Branching on symmetry in a 2-RDM bound: 8 electrons in 6 orbitals of the cation O=[OH+]

The cation HO₂⁺ (SMILES O=[OH+], with its heavy atoms numbered from the left). It lies in the xy plane. Bond lengths in Å: O1–O2 1.17; O2–H 1.05. We keep 8 electrons in 6 atom-centred combinations of RHF/def2-SVP orbitals, and freeze the other 8. They are 1 = sp(O2→H), 2 = s(H), 3 = sp(O2), 4 = pz(O1), 5 = pz(O2), 6 = p(O1).

H = Σ h_pq E_pq + ½ Σ (pq|rs)(E_pq E_rs − δ_qr E_ps), where E_pq = a_p†a_q + b_p†b_q, and a and b annihilate up and down electrons. Our bounds are for this finite model, defined by these rounded integrals, with h_pq = h_qp, (pq|rs) = (qp|rs) = (rs|pq) and all others zero. Repulsion integrals under 2 were replaced by their mean field. All energies are in millihartree.
h11 = −5612, h22 = −3358, h33 = −5318, h44 = −4310, h55 = −5204, h66 = −4339, h12 = −367, h13 = −151, h16 = −81, h23 = −164, h26 = 18, h36 = 107, h45 = −110
(11|11) = 1080, (11|22) = 537, (11|33) = 741, (11|44) = 379, (11|55) = 811, (11|66) = 384, (22|22) = 759, (22|33) = 384, (22|44) = 261, (22|55) = 415, (22|66) = 267, (33|33) = 954, (33|44) = 366, (33|55) = 766, (33|66) = 369, (44|44) = 839, (44|55) = 404, (44|66) = 764, (55|55) = 839, (55|66) = 398, (66|66) = 861
(12|12) = 19, (13|13) = 52, (15|15) = 85, (16|16) = 3, (23|23) = 11, (25|25) = 6, (35|35) = 92, (36|36) = 3, (45|45) = 5, (46|46) = 43
(11|12) = 6, (11|13) = 32, (11|16) = −24, (11|23) = −3, (11|36) = −5, (11|45) = −13, (22|12) = 39, (22|13) = 17, (22|16) = −9, (22|23) = −44, (22|26) = −4, (22|36) = −4, (22|45) = −2, (33|12) = −26, (33|13) = 12, (33|16) = −6, (33|23) = 36, (33|26) = −3, (33|36) = 9, (33|45) = −15, (44|13) = −23, (44|16) = 4, (44|23) = 9, (44|45) = −7, (55|12) = −13, (55|13) = 14, (55|16) = −8, (55|23) = 18, (55|45) = −8, (66|13) = −27, (66|16) = 5, (66|23) = 9, (66|36) = 2, (66|45) = −6
(12|13) = 2, (12|23) = −6, (13|16) = −6, (13|23) = −9, (13|36) = 2, (13|45) = −5, (14|15) = −5, (14|35) = −5, (15|25) = 4, (15|34) = −5, (15|35) = 44, (15|46) = 3, (16|45) = 2, (25|35) = 7, (34|35) = −7, (35|46) = −2, (36|45) = −2

We want a narrow window on the energy E of the lowest singlet. Does symmetry help more than further positivity conditions? The variational 2-RDM (two-electron reduced density matrix) lower bound, or bootstrap, is a semidefinite program. Its unknowns are the one- and two-body moments (expectation values), and it minimizes ⟨H⟩ under conditions that the true state meets. The moments that it finds, the minimizer, need not be those of any state. They can be taken real, and averaged over spin rotations and the changes of orbitals' signs that leave H unchanged. We start with the sum rules ⟨N⟩ = 8, ⟨E_pq N⟩ = 8⟨E_pq⟩ and ⟨S²⟩ = 0, and with ⟨O†O⟩ ≥ 0 for every O that removes two electrons (the P condition), adds two (Q) or moves one (G). Our plan from the start is to branch on a symmetry. In the first step we compare that with some cheap conditions, and then we set a target for the gap. At each later step we try further conditions, going on to larger ones, up to a limit, if none gains much. We shortlist them by their results, and from that list keep the cheapest that meets the target, or else the cheapest that gains at least half as much as the best.

For orbital 1, say, α1 = a1†a1, β1 = b1†b1, α1′ = 1 − α1, n1 = E11, m1 = 2 − n1, q1 = n1 − 1, S1 is its spin, and z1 and s1 project on zero and single occupation. A configuration lists the number of electrons in each orbital. The upper bound comes from a trial state, here the lowest singlet eigenvector, at −24870.075. Its main configurations, with their weights rounded down, are 202112 35.8%, 112112 28.0%, 112022 11.9%, 202022 11.3%, 202202 3.1%, 022112 2.1%. Numbers are computed in floating point unless they are called proved. Proved bounds are rounded outwards. Unproved energies and gains can be off by 1 in their last digit, as we round them so that they add up. Working uses the printed numbers, an expectation value given without working uses the unrounded moments, and a 0 may be a small number rounded.

Step 1. P, Q and G give −24874.258, which leaves a gap of 4.183. We show a few of the moments, rounded, in units of 10⁻⁴. We mostly pick ones that differ a lot from the trial state's, or that a test below depends on.
moment | meaning | trial state | minimizer
m6 | holes in p(O1) | 479 | 741
q4m6 | excess electrons in pz(O1) times holes in p(O1) | 206 | 430
S1·S5 | spin correlation of sp(O2→H) and pz(O2) | 126 | 235
S5·S6 | spin correlation of pz(O2) and p(O1) | −6 | −103
E16 | an electron from p(O1) to sp(O2→H) | 1175 | 1280
E63 | an electron from sp(O2) to p(O1) | −134 | −206
E54m4 | an electron from pz(O1) to pz(O2), times holes in pz(O1) | 5792 | 5632
Against the trial state, the minimizer changes the terms of H that move no electrons by −5.04. Among the others, it saves most on moving an electron from p(O1) to sp(O2→H) (−2.48), then an electron from sp(O2) to p(O1) (−1.59), then an electron from sp(O2) to sp(O2→H) (−0.93).

To find the numbered tests, we scan thousands of simple inequalities at the minimizer, and pick a few that it breaks, favouring short ones with a large estimated gain. For contrast, we sometimes add one that it meets.

Erdahl's T2 condition is ⟨O†O + OO†⟩ ≥ 0 for any sum O of products of a creator followed by two annihilators. The three-body terms cancel.
(1) This tests the amplitude for moving an electron from pz(O1) to pz(O2) with the T2 operators u = b5†a4a6, v = b4†a4a6 and w = b5†a2a4, writing (u,v) for ⟨u†v + vu†⟩.
(u,u) = ⟨α4β5′α6 + α4′β5α6′⟩ = ⟨¼ + ¼ q4 − ¼ q5 − ¼ q4q5 − ¼ q4m6 + ¼ q5m6 + ⅓ S4·S5 + ⅓ S4·S6 + ⅓ S5·S6⟩ = 507
(v,v) = ⟨α4β4′α6 + α4′β4α6′⟩ = ⟨½ s4 + ⅔ S4·S6⟩ = 3377
(w,w) = ⟨α2α4β5′ + α2′α4′β5⟩ = ⟨¼ + ¼ q2q4 − ¼ q2q5 − ¼ q4q5 + ⅓ S2·S4 + ⅓ S2·S5 + ⅓ S4·S5⟩ = 1874
(u,v) = ⟨−b5†b4α4 + b5†b4α6′⟩ = ⟨−½ E54 + ½ E54m4 + ⅓ E54m6 − ⅙ E56E64⟩ = −1296
(u,w) = ⟨−a2†a6α4 + a2†a6β5⟩ = ⟨⅙ E26 − ⅙ E26q4 + ⅓ E26q5 + ⅙ E46E24 + ⅙ E56E25⟩ = −28
(v,w) = ⟨a2†b4†b5a6⟩ = ⟨⅙ E25E46 + ⅓ E45E26⟩ = −585
For O = 15u + 6v + 2w, (O,O) = 225(507) + 36(3377) + 4(1874) + 180(−1296) + 60(−28) + 24(−585) = −5857, which is impossible. The trial state gives 3909. Mixing in 5857/9766 ≈ 60% of the trial state would repair it, so alone it can close at most that much of the gap.

T1 is like T2, but for products of three annihilators. T2′ extends T2 by letting each of its two squares add its own single annihilators, on any of the same orbitals, to O. Braces limit O to some orbitals. Three sets in braces give the orbitals for each of O's three factors.
A condition's cost is its number of Lagrange multipliers: one for an equation or inequality, and r(r + 1)/2 for each spin block with r rows, which makes 2034 for P, Q and G. Its least eigenvalue is that of its matrix at the current minimizer, in the moments' units, with a row for each distinct product of operators. Its gain is the rise in the bound when we add it and solve again.
To search for good orbitals for a type of condition, we estimate the gains of many choices, solve with up to three of the most promising, and list the best. Other candidates may just take the orbitals of a numbered test. In all we solve with 12 conditions, and list 6.
condition | cost | least eigenvalue | gain
(1) alone | 1 | – | 0.262
(1) with any coefficients | 6 | −23 | 0.266
T1 on {1,2,3} | 37 | −5.4 | 0.081
T2′ on {1,2} | 81 | 6.5 | 0.000
T2 on {2,4,5} | 423 | −27 | 0.151
T2 on {4,5}†{1,4,5}{4,5,6} | 484 | −28 | 0.519

Now consider symmetry. Every term of H changes the number of electrons in {4,5} by an even amount, so an eigenstate can be taken to have a definite parity there, which is that of the number of singly occupied orbitals.
{4,5} is even in the trial state, which requires s4 − s5 = 0. The minimizer has ⟨s4 − s5⟩ = 6754 − 6778 = −24, which shows that it mixes in the other parity.

We can ask that a few orbitals have a positive reduced density matrix, with only the electron numbers and spins that the other orbitals can complete. Its higher moments are new unknowns, shared with any other condition on those orbitals.
We can add the density matrix of such a set with both parities, or branch: solve once with only its even states and once with only its odd ones, and take the lower of the two bounds.
orbitals | both parities | even | odd | gain
{4,5} | −24874.258 | −24873.536 | −24833.420 | 0.722
As planned, we branch on {4,5}, which gains more than the best of the conditions above, though we put a low cap on their cost. Adding all of T1 instead would gain 1.808 at a cost of 2695. The odd branch is already above the trial state, so only the even one needs more work, and its gap is 3.461. We set a target of 0.5. From now on, a density matrix keeps only the states that can occur in that branch.

Step 2.
moment | meaning | trial state | minimizer
m6 | holes in p(O1) | 479 | 683
q2 | excess electrons in s(H) | −4721 | −4642
q2m6 | excess electrons in s(H) times holes in p(O1) | −56 | −128
S1·S5 | spin correlation of sp(O2→H) and pz(O2) | 126 | 222
E16 | an electron from p(O1) to sp(O2→H) | 1175 | 1243

The negative eigenvalues of the whole T1 matrix, over spin orbitals, add up to −275 in those units, with most weight on products of the orbitals 125 (28%), 124 (10%), 245 (8%) and 446 (8%). Those of T2 add up to −2890, led by 4†25 (5%), 6†12 (4%), 5†46 (4%) and 4†12 (4%).

(2) An odd number of electrons in sp(O2→H), s(H) and p(O1) leaves a net spin. With Y = q1 + q2 + m6 − 1 and T = S1 + S2 + S6, Y + 2Tz is odd, so its square is at least 1, and averaging over rotations gives 3Y² + 4T² ≥ 3.
⟨Y²⟩ = ⟨3 − 2 q1 − 2 q2 − m6 − s1 − s2 + 2 z6 + 2 q1q2 + 2 q1m6 + 2 q2m6⟩ = 30000 − 2(4970) − 2(−4642) − 683 − 4334 − 4582 + 2(82) + 2(−5358) + 2(383) + 2(−128) = 9703
⟨T²⟩ = ⟨¾ s1 + ¾ s2 + ¾ s6 + 2 S1·S2 + 2 S1·S6 + 2 S2·S6⟩ = ¾(4334) + ¾(4582) + ¾(519) + 2(−3199) + 2(−62) + 2(−235) ≈ 84
⟨3Y² + 4T² − 3⟩ = 3(9703) + 4(84) − 30000 = −555, which is impossible. The trial state gives 132. So alone it can close at most 555/687 ≈ 81% of the gap.

(3) The spin of p(O1) can couple to sp(O2) only while that holds one electron, and S3·S6 is −¾ in a singlet and ¼ in a triplet. So S3·S6 ≥ −¾ s3.
⟨¾ s3 + S3·S6⟩ = ¾(73) + (−50) = 4.75, so it holds. The trial state gives 8.6.

Doublet or quartet limits O to that spin. A density matrix has a row for each allowed state. Higher moments are chosen to make the least eigenvalue as large as possible, even where kept conditions share them.
We solve with 12 conditions, and list 7.
condition | cost | least eigenvalue | gain
(2) alone | 1 | – | 0.385
(3) for every choice of orbitals | 30 | – | 0.000
density matrix of {1,2,6} | 91 | −2.7 | 0.894
T2′ on {6}†{1,2}{2,3} | 126 | −27 | 0.509
quartet T2 on {1,2,3,6} | 300 | −33 | 0.959
doublet T1 on {4,5}{1,2,3}{1,3,6} | 406 | −45 | 0.807
T2 on {4,5}†{1,4,5}{4,5,6} | 484 | −23 | 0.596
We keep the density matrix of {1,2,6}, and the gap falls to 2.567.

Step 3.
moment | meaning | trial state | minimizer
S1·S4 | spin correlation of sp(O2→H) and pz(O1) | −134 | −216
S1·S5 | spin correlation of sp(O2→H) and pz(O2) | 126 | 217
S5·S6 | spin correlation of pz(O2) and p(O1) | −6 | −28
E16 | an electron from p(O1) to sp(O2→H) | 1175 | 1209
E23 | an electron from sp(O2) to s(H) | −85 | −80

The negative eigenvalues of T1 add up to −166, led by 125 (23%), 122 (8%), 124 (8%) and 446 (8%). Those of T2 add up to −1709, led by 4†25 (4%), 5†46 (4%), 1†12 (3%) and 4†12 (3%).

(4) This tests the amplitude for moving two electrons from sp(O2→H) and pz(O1) to s(H) and pz(O2) with the T2 operators u = b5†a4a5, v = b1†a1a4, w = b1†a2a5 and x = b6†a4a6.
(u,u) = ⟨α4α5β5′ + α4′α5′β5⟩ = ⟨½ s5 + ⅔ S4·S5⟩ = 11
(v,v) = ⟨α1β1′α4 + α1′β1α4′⟩ = ⟨½ s1 + ⅔ S1·S4⟩ = 2014
(w,w) = ⟨β1′α2α5 + β1α2′α5′⟩ = ⟨¼ − ¼ q1q2 − ¼ q1q5 + ¼ q2q5 + ⅓ S1·S2 + ⅓ S1·S5 + ⅓ S2·S5⟩ = 2422
(x,x) = ⟨α4α6β6′ + α4′α6′β6⟩ = ⟨½ m6 − z6 + ⅔ S4·S6⟩ = 207
(u,v) = ⟨a1†b5†b1a5⟩ = ⟨−⅔ S1·S5⟩ = −145
(u,w) = ⟨−a2†b5†b1a4⟩ = ⟨−⅙ E21E54 − ⅓ E51E24⟩ = −79
(u,x) = ⟨−a5†b6†b5a6⟩ = ⟨⅔ S5·S6⟩ = −18
(v,w) = ⟨a2†a5†a4a1⟩ = ⟨⅙ E21E54 − ⅙ E51E24⟩ = 1906
(v,x) = ⟨a1†b6†b1a6⟩ = ⟨−⅔ S1·S6⟩ = 27
(w,x) = 0
For O = 14u + 2v − w + x, (O,O) = 196(11) + 4(2014) + 2422 + 207 + 56(−145) − 28(−79) + 28(−18) − 4(1906) + 4(27) − 2(0) = −1087, which is impossible. The trial state gives 1029.

We solve with 11 conditions, and list 7.
condition | cost | least eigenvalue | gain
(4) with any coefficients | 10 | −5.9 | 0.065
density matrices of {1,2,3}, {1,4,5} and {2,4,5} | 157 | −11 | 0.869
density matrix of {1,2,4,5} | 161 | −7.3 | 1.266
quartet T2 on {1,2,3,6} | 300 | −8.1 | 0.216
T2′ on {4,5}†{1,2}{4,5} | 336 | −25 | 0.295
doublet T1 on {4,5}{1,2,6}{1,3,6} | 406 | −22 | 0.357
T2 on {4,5}†{1,4,5}{2,4,5} | 484 | −21 | 0.265
We keep the density matrices of {1,2,3}, {1,4,5} and {2,4,5}, and the gap falls to 1.698.

Step 4.
moment | meaning | trial state | minimizer
m6 | holes in p(O1) | 479 | 545
S2·S6 | spin correlation of s(H) and p(O1) | −182 | −209
S5·S6 | spin correlation of pz(O2) and p(O1) | −6 | −27
E13 | an electron from sp(O2) to sp(O2→H) | 128 | 129
E16 | an electron from p(O1) to sp(O2→H) | 1175 | 1217
Against the trial state, the minimizer changes the terms of H that move no electrons by −1.94. Among the others, it saves most on moving an electron from p(O1) to sp(O2→H) (−0.99).

The negative eigenvalues of T1 add up to −209, led by 446 (9%), 445 (9%), 144 (6%) and 455 (6%). Those of T2 add up to −1442, led by 4†12 (4%), 4†25 (4%), 5†46 (4%) and 5†12 (4%).

We solve with 10 conditions, and list 5.
condition | cost | least eigenvalue | gain
doublet T1 on {4,5}{4,5}{1,2,3,6} | 136 | −1.9 | 0.001
density matrix of {1,4,5,6} | 161 | −2.1 | 0.720
density matrices of {1,2,4}, {1,2,5} and {1,3,6} | 251 | −0.59 | 0.248
quartet T2 on {1,4,5,6} | 300 | −9.1 | 0.125
T2 on {4,5}†{4,5}{1,3,6} | 378 | −7.4 | 0.082
We keep the density matrix of {1,4,5,6}, and the gap falls to 0.978.

Step 5.
moment | meaning | trial state | minimizer
m3 | holes in sp(O2) | 78 | 90
m6 | holes in p(O1) | 479 | 505
q2q5 | excess electrons in s(H) times excess electrons in pz(O2) | −768 | −731
E13 | an electron from sp(O2) to sp(O2→H) | 128 | 129
E16 | an electron from p(O1) to sp(O2→H) | 1175 | 1190

The negative eigenvalues of T2 add up to −885, led by 4†12 (5%), 5†12 (4%), 1†12 (2%) and 6†12 (2%).

We solve with 7 conditions, and list 4.
condition | cost | least eigenvalue | gain
density matrices of {1,2,4}, {1,2,5} and {1,3,6} | 251 | −0.98 | 0.212
density matrix of {1,2,3,5} | 360 | −0.85 | 0.563
T2′ on {1,3,6}†{1,2}{1,6} | 480 | −1.0 | 0.005
T2 on {1,6}†{1,2,3}{1,2,6} | 484 | −3.5 | 0.026
We keep the density matrix of {1,2,3,5}, and the gap falls to 0.415.

That meets the target. Without branching, the same additions and the density matrix of {4,5} with both parities would leave 0.546. For comparison, the even branch would leave 1.985 with all of T1 at a cost of 2695, or 0.106 with all of T2′ at a cost of 30201.

For the conditions that we kept, the Lagrange multipliers write H as a constant plus terms with nonnegative expectation values (a sum-of-squares certificate, too long to print). Rounding them and the trial state, checking in exact arithmetic and rounding the result outwards proves that the odd branch is at least −24833.421, and that −24870.491 ≤ E ≤ −24870.075.
Evaluating the certificate in the trial state shows where the remaining gap is, rounded so as to add up: 0.016 in P, 0.097 in Q, 0.107 in G, 0.048 in the density matrix of {1,2,6}, 0.016 in the density matrices of {1,2,3}, {1,4,5} and {2,4,5}, 0.077 in the density matrix of {1,4,5,6} and 0.054 in the density matrix of {1,2,3,5}. The other condition has under 0.001.